From DQ towards DQG, one inequality at a time: phosphine (PH₃) with P–H1 at 2.1 Å, (8e, 7o)

The model geometry is C3v, with these bond lengths in Å: each P–H 1.43. Angle: H1–P–H2 93°. From there P–H1 is set to 2.1 Å, the pieces moving rigidly. H is the Coulomb Hamiltonian of 8 electrons in the 7 natural orbitals of a ¹A′ CASSCF/cc-pVDZ solution, with 5 inner orbitals (4 a′, 1 a″) kept full. This finite model is defined by its integrals in double precision, and its lower bounds say nothing about the continuum.

Orbitals (Cs labels; main atomic weights):
1 (a′): on P; P 3s 79%, H2/H3 1s 8%
2 (a′): σ(P–H2, P–H3); P 3p 62%, H2/H3 1s 37%
3 (a″): σ(P–H2, P–H3); H2/H3 1s 52%, P 3p 46%
4 (a′): σ(P–H1); H1 1s 50%, P 3p 48%
5 (a′): σ*(P–H1); P 3p 50%, H1 1s 48%
6 (a″): σ*(P–H2, P–H3); P 3p 53%, H2/H3 1s 46%
7 (a′): σ*(P–H2, P–H3); H2/H3 1s 50%, P 3p 32%

The determinant Φ with occupations |2222000⟩ lies at −342.3878 hartree. E is H's lowest singlet eigenvalue, in millihartree (mEh) from there, and −E will be called the correlation energy. Starting from the DQ lower bound, how much does each short violated inequality of type G buy?

Energy bounds are rounded outwards (lower ones down, upper ones up). The gaps and percentages that follow come from the printed numbers.

⟨H⟩ is linear in the one- and two-electron density matrices (the moments), so its minimum under conditions that every state obeys is a lower bound, here certified in interval arithmetic. The minimizing moments are called the optimum. With annihilators a, occupations n = a†a and their total N, ⟨B†B⟩ ≥ 0 for any linear combination B of monomials aa (D), a†a† (Q) or a†a (G). The moments are spin-invariant, and obey the sum rules ⟨X(N − 8)⟩ = ⟨XS_z⟩ = 0 for X = 1 or a†a.

Full CI (260 ¹A′ functions) gives a state Ψ with the leading weights |2222000⟩ 0.905, |2220200⟩ 0.065, |2112011⟩ 0.0095, |2202020⟩ 0.0051, |2022002⟩ 0.0025, |2202002⟩ 0.0025 and occupations 1.993, 1.977, 1.972, 1.864, 0.138, 0.032, 0.025. Ψ proves E ≤ −75.49 and is numerically exact, so a lower bound's gap to that is its own slack. DQ gives E ≥ −135.8, a gap of 80% of the correlation energy, and DQG gives E ≥ −83.09 (10%, in 0.1 s). Each step below finds a few monomials that expose a violation in the last optimum, imposes the condition on all their combinations (a small block of its matrix), and minimizes again. Progress is given as a share of the way from DQ to DQG. Moments are uncertified, and those of the DQ optimum include the occupations 1.963, 1.935, 1.936, 1.886, 0.145, 0.071, 0.064.

Step 1. The optimum violates G on orbitals 2 [σ(P–H2, P–H3)], 4 [σ(P–H1)], 5 [σ*(P–H1)] and 7 [σ*(P–H2, P–H3)]. Take B₁ = a†₅↑a₄↑, B₂ = a†₄↓a₅↓ and B₃ = a†₂↑a₇↑.
rounded mean of | Ψ | DQ
B₁†B₁ = n₄↑(1−n₅↑) = n₄↑ − n₄↑n₅↑ | 0.930 | 0.927
B₂†B₂ = (1−n₄↓)n₅↓ = n₅↓ − n₄↓n₅↓ | 0.067 | 0.057
B₃†B₃ = (1−n₂↑)n₇↑ = n₇↑ − n₂↑n₇↑ | 0.006 | 0.030
B₁†B₂ = a†₄↑a₅↑a†₄↓a₅↓ = a†₄↑a†₄↓a₅↓a₅↑ | −0.249 | −0.260
B₁†B₃ = a†₄↑a₅↑a†₂↑a₇↑ = −a†₂↑a†₄↑a₇↑a₅↑ | −0.001 | −0.163
B₂†B₃ = a†₅↓a₄↓a†₂↑a₇↑ = −a†₂↑a†₅↓a₇↑a₄↓ | 0.000 | −0.002
For B = B₁ + 2B₂ + 2B₃, the last column gives ⟨B†B⟩ = 0.927 + 4×0.057 + 4×0.030 − 4×0.260 − 4×0.163 − 8×0.002 = −0.433, against 0.222 in Ψ. Then E ≥ −130.2, up by 5.6, and 11% of the way.

Step 2. The optimum violates G on orbitals 3 [σ(P–H2, P–H3)], 4 [σ(P–H1)], 5 [σ*(P–H1)] and 6 [σ*(P–H2, P–H3)]. Take B₁ = a†₅↑a₄↑, B₂ = a†₄↓a₅↓ and B₃ = a†₃↑a₆↑.
rounded mean of | Ψ | after step 1
B₁†B₁ = n₄↑(1−n₅↑) = n₄↑ − n₄↑n₅↑ | 0.930 | 0.908
B₂†B₂ = (1−n₄↓)n₅↓ = n₅↓ − n₄↓n₅↓ | 0.067 | 0.065
B₃†B₃ = (1−n₃↑)n₆↑ = n₆↑ − n₃↑n₆↑ | 0.009 | 0.020
B₁†B₂ = a†₄↑a₅↑a†₄↓a₅↓ = a†₄↑a†₄↓a₅↓a₅↑ | −0.249 | −0.234
B₁†B₃ = a†₄↑a₅↑a†₃↑a₆↑ = −a†₃↑a†₄↑a₆↑a₅↑ | 0.000 | 0.151
B₂†B₃ = a†₅↓a₄↓a†₃↑a₆↑ = −a†₃↑a†₅↓a₆↑a₄↓ | 0.000 | 0.008
For B = B₁ + 2B₂ − 2B₃, the last column gives ⟨B†B⟩ = 0.908 + 4×0.065 + 4×0.020 − 4×0.234 − 4×0.151 − 8×0.008 = −0.356, against 0.238 in Ψ. Then E ≥ −126.4, up by 3.8, and 18% of the way.

Step 3. The optimum violates G on orbitals 2 [σ(P–H2, P–H3)] and 6, 7 [σ*(P–H2, P–H3)]. Take B₁ = a†₇↑a₆↑ and B₂ = a†₂↑a₆↑.
rounded mean of | Ψ | after step 2
B₁†B₁ = n₆↑(1−n₇↑) = n₆↑ − n₆↑n₇↑ | 0.016 | 0.000
B₂†B₂ = (1−n₂↑)n₆↑ = n₆↑ − n₂↑n₆↑ | 0.006 | 0.000
B₁†B₂ = −n₆↑a†₂↑a₇↑ | 0.000 | 0.026
In the last column B₁ has a mean square of about zero, which by Cauchy–Schwarz leaves no room for such a cross term. For B = B₁ − B₂, ⟨B†B⟩ = 0.000 + 0.000 − 2×0.026 = −0.052, against 0.022 in Ψ. Then E ≥ −125.2, up by 1.2, and 20% of the way.

Step 4. The optimum violates G on orbitals 6, 7 [σ*(P–H2, P–H3)]. Take B₁ = a†₇↑a₆↓ and B₂ = a†₆↑a₇↓.
rounded mean of | Ψ | after step 3
B₁†B₁ = n₆↓(1−n₇↑) = n₆↓ − n₆↓n₇↑ | 0.010 | 0.001
B₂†B₂ = (1−n₆↑)n₇↓ = n₇↓ − n₆↑n₇↓ | 0.007 | 0.001
B₁†B₂ = a†₆↓a₇↑a†₆↑a₇↓ = −a†₆↑a†₆↓a₇↓a₇↑ | −0.007 | −0.019
In the last column the cross term's size exceeds the Cauchy–Schwarz limit √(0.001×0.001) = 0.001. For B = B₁ + B₂, ⟨B†B⟩ = 0.001 + 0.001 − 2×0.019 = −0.036, against 0.003 in Ψ. Then E ≥ −123.3, up by 1.9, and 24% of the way.

Step 5. The optimum violates G on orbitals 5 [σ*(P–H1)] and 7 [σ*(P–H2, P–H3)]. For B = a†₅↑a₇↓, B†B = (1−n₅↑)n₇↓ = n₇↓ − n₅↑n₇↓ has the mean 0.011 in Ψ, but −0.016 in that optimum. Then E ≥ −122.6, up by 0.7, and 25% of the way.

Step 6. The optimum violates G on orbital 6 [σ*(P–H2, P–H3)]. For B = a†₆↑a₆↓, B†B = (1−n₆↑)n₆↓ = n₆↓ − n₆↑n₆↓ has the mean 0.006 in Ψ, but −0.014 in that optimum. Then E ≥ −121.4, up by 1.2, and 27% of the way.

Step 7. The optimum violates G on orbitals 6, 7 [σ*(P–H2, P–H3)]. Take B₁ = a†₆↑a₆↓ and B₂ = a†₇↑a₇↓.
rounded mean of | Ψ | after step 6
B₁†B₁ = (1−n₆↑)n₆↓ = n₆↓ − n₆↑n₆↓ | 0.006 | 0.000
B₂†B₂ = (1−n₇↑)n₇↓ = n₇↓ − n₇↑n₇↓ | 0.006 | −0.002
B₁†B₂ = a†₆↓a₆↑a†₇↑a₇↓ = a†₆↓a†₇↑a₇↓a₆↑ | −0.005 | −0.012
The last column's −0.002 for B₂ is already impossible, and the cross term makes it worse. For B = B₁ + B₂, ⟨B†B⟩ = 0.000 − 0.002 − 2×0.012 = −0.026, against 0.002 in Ψ. Then E ≥ −119.4, up by 2.0, and 31% of the way.

Step 8. The optimum violates G on orbitals 5 [σ*(P–H1)] and 6, 7 [σ*(P–H2, P–H3)]. Take B₁ = a†₇↑a₆↑ and B₂ = a†₅↑a₆↑.
rounded mean of | Ψ | after step 7
B₁†B₁ = n₆↑(1−n₇↑) = n₆↑ − n₆↑n₇↑ | 0.016 | 0.010
B₂†B₂ = (1−n₅↑)n₆↑ = n₆↑ − n₅↑n₆↑ | 0.015 | 0.002
B₁†B₂ = −n₆↑a†₅↑a₇↑ | 0.000 | −0.021
In the last column the cross term's size exceeds the Cauchy–Schwarz limit √(0.010×0.002) = 0.004. For B = B₁ + B₂, ⟨B†B⟩ = 0.010 + 0.002 − 2×0.021 = −0.030, against 0.031 in Ψ. Then E ≥ −119.0, up by 0.4, and 32% of the way.

Step 9. The optimum violates G on orbitals 2, 3 [σ(P–H2, P–H3)], 4 [σ(P–H1)], 5 [σ*(P–H1)] and 6, 7 [σ*(P–H2, P–H3)]. Take B₁ = a†₅↓a₄↓, B₂ = a†₂↑a₇↑ and B₃ = a†₃↑a₆↑.
rounded mean of | Ψ | after step 8
B₁†B₁ = n₄↓(1−n₅↓) = n₄↓ − n₄↓n₅↓ | 0.930 | 0.913
B₂†B₂ = (1−n₂↑)n₇↑ = n₇↑ − n₂↑n₇↑ | 0.006 | 0.028
B₃†B₃ = (1−n₃↑)n₆↑ = n₆↑ − n₃↑n₆↑ | 0.009 | 0.021
B₁†B₂ = a†₄↓a₅↓a†₂↑a₇↑ = −a†₂↑a†₄↓a₇↑a₅↓ | −0.010 | −0.110
B₁†B₃ = a†₄↓a₅↓a†₃↑a₆↑ = −a†₃↑a†₄↓a₆↑a₅↓ | 0.015 | 0.138
B₂†B₃ = a†₇↑a₂↑a†₃↑a₆↑ = −a†₃↑a†₇↑a₆↑a₂↑ | −0.007 | 0.010
For B = B₁ + 2B₂ − 3B₃, the last column gives ⟨B†B⟩ = 0.913 + 4×0.028 + 9×0.021 − 4×0.110 − 6×0.138 − 12×0.010 = −0.174, against 0.989 in Ψ. Then E ≥ −118.1, up by 0.9, and 34% of the way.

Step 10. The optimum violates G on orbitals 3 [σ(P–H2, P–H3)], 4 [σ(P–H1)], 5 [σ*(P–H1)] and 6 [σ*(P–H2, P–H3)]. Take B₁ = a†₅↓a₄↓, B₂ = a†₄↑a₅↑ and B₃ = a†₃↑a₆↑.
rounded mean of | Ψ | after step 9
B₁†B₁ = n₄↓(1−n₅↓) = n₄↓ − n₄↓n₅↓ | 0.930 | 0.909
B₂†B₂ = (1−n₄↑)n₅↑ = n₅↑ − n₄↑n₅↑ | 0.067 | 0.068
B₃†B₃ = (1−n₃↑)n₆↑ = n₆↑ − n₃↑n₆↑ | 0.009 | 0.024
B₁†B₂ = a†₄↓a₅↓a†₄↑a₅↑ = a†₄↑a†₄↓a₅↓a₅↑ | −0.249 | −0.225
B₁†B₃ = a†₄↓a₅↓a†₃↑a₆↑ = −a†₃↑a†₄↓a₆↑a₅↓ | 0.015 | 0.121
B₂†B₃ = a†₅↑a₄↑a†₃↑a₆↑ = −a†₃↑a†₅↑a₆↑a₄↑ | −0.005 | −0.001
For B = B₁ + 2B₂ − 2B₃, the last column gives ⟨B†B⟩ = 0.909 + 4×0.068 + 4×0.024 − 4×0.225 − 4×0.121 + 8×0.001 = −0.099, against 0.218 in Ψ. Then E ≥ −117.5, up by 0.6, and 35% of the way.

Some later steps, taken in the same way:
step | type | the block's lowest eigenvalue | E ≥ | of the way | gap over −E
15 | G | −0.0081 | −115.5 | 39% | 53%
20 | G | −0.0046 | −114.8 | 40% | 52%
30 | G | −0.0013 | −113.2 | 43% | 50%
40 | G | −0.00063 | −112.9 | 43% | 50%

At step 10, withdrawing the block of step 1, 2, 3, 4, 5, 6, 7, 8, 9 or 10 would cost 3.7, 0.8, 1.1, 3.1, 1.0, under 0.1, 2.4, 0.3, 0.5 or 0.6 mEh. After step 40, the whole matrix still has an eigenvalue of −0.25 in G.